A particle in a wavy disc with the harmonic 1

A hard wall follows (0.6ρ cos t, ρ sin t), with ρ = 1 + 0.3 cos t. Bound the lowest eigenvalue λ of the continuum −∇² inside.

Bounds, including those on the sums u and v, are rounded outwards (lower ones down, upper ones up). Percentages come from the printed bounds.

The area is 0.627π, so Faber–Krahn gives λ ≥ 9.223. In polar coordinates, these two sums solve −∇²ψ = k²ψ exactly, for k = 3.23 and 3.27:

u = J₀(3.23r) + 0.86 J₁(3.23r) cos θ − 0.69 J₂(3.23r) cos 2θ − 0.21 J₃(3.23r) cos 3θ
v = J₀(3.27r) + 0.86 J₁(3.27r) cos θ − 0.68 J₂(3.27r) cos 2θ − 0.2 J₃(3.27r) cos 3θ

Along the part of the wall that symmetry doesn't repeat, with each term rounded to four decimals and left out if that gives zero:

t | r, θ | u on the wall | v on the wall
0° | 0.780, 0.0° | −0.0580 + 0.4233 − 0.3096 − 0.0462 = 0.0095 | −0.0732 + 0.4164 − 0.3080 − 0.0452 = −0.0100
15° | 0.819, 24.1° | −0.1174 + 0.3598 − 0.2137 − 0.0156 = 0.0131 | −0.1322 + 0.3522 − 0.2121 − 0.0153 = −0.0074
30° | 0.908, 43.9° | −0.2370 + 0.2251 − 0.0129 + 0.0415 = 0.0167 | −0.2499 + 0.2168 − 0.0127 + 0.0404 = −0.0054
45° | 1.000, 59.0° | −0.3275 + 0.1105 + 0.1566 + 0.0729 = 0.0125 | −0.3371 + 0.1033 + 0.1536 + 0.0707 = −0.0095
60° | 1.054, 70.9° | −0.3651 + 0.0499 + 0.2544 + 0.0661 = 0.0053 | −0.3722 + 0.0450 + 0.2484 + 0.0639 = −0.0149
75° | 1.054, 80.9° | −0.3653 + 0.0242 + 0.3074 + 0.0362 = 0.0025 | −0.3723 + 0.0218 + 0.3001 + 0.0350 = −0.0154
90° | 1.000, 90.0° | −0.3278 + 0.3327 = 0.0049 | −0.3375 + 0.3264 = −0.0111
105° | 0.902, 99.1° | −0.2298 − 0.0505 + 0.3170 − 0.0284 = 0.0083 | −0.2429 − 0.0488 + 0.3132 − 0.0276 = −0.0061
120° | 0.779, 109.1° | −0.0564 − 0.1388 + 0.2431 − 0.0388 = 0.0091 | −0.0717 − 0.1365 + 0.2417 − 0.0380 = −0.0045
135° | 0.650, 121.0° | 0.1675 − 0.2515 + 0.1215 − 0.0304 = 0.0071 | 0.1527 − 0.2503 + 0.1215 − 0.0298 = −0.0059
150° | 0.534, 136.1° | 0.3841 − 0.3588 − 0.0076 − 0.0123 = 0.0054 | 0.3717 − 0.3594 − 0.0077 − 0.0121 = −0.0075
165° | 0.451, 155.9° | 0.5362 − 0.4330 − 0.1019 + 0.0036 = 0.0049 | 0.5262 − 0.4352 − 0.1024 + 0.0036 = −0.0078
180° | 0.420, 180.0° | 0.5902 − 0.4590 − 0.1357 + 0.0097 = 0.0052 | 0.5812 − 0.4618 − 0.1366 + 0.0096 = −0.0076

A fine grid with a bound on the second derivative proves u ≥ 0.0024 and v ≤ −0.0043 on the whole wall. As v(0) = 1, a nodal domain of v lies inside, so λ ≤ 3.27² = 10.6929. If u were negative somewhere inside, that nodal domain would have the level 3.23², and so by Faber–Krahn an area of at least 0.5543π. For r ≤ 0.3, |Jₘ(x)| ≤ (x/2)ᵐ/m! gives u ≥ J₀(0.969) − 0.502 > 0. The remaining area 0.537π is too small. So u is positive, and by Barta λ ≥ 3.23² = 10.4329. Linear programs for the coefficients, which must leave a margin for the gaps in the grid, give:

highest order | lower | upper | gap/upper | time
0 | 5.13 | none found | – | 0.2 s
1 | 5.7 | 14.9 | 62% | 0.3 s
2 | 10.0 | 11.3 | 12% | 0.3 s
4 | 10.549 | 10.595 | 0.43% | 0.4 s
7 | 10.5693 | 10.5743 | 0.047% | 0.6 s
11 | 10.5708 | 10.5728 | 0.019% | 0.8 s

The best lower bound, 10.5708, beats Faber–Krahn by 15%.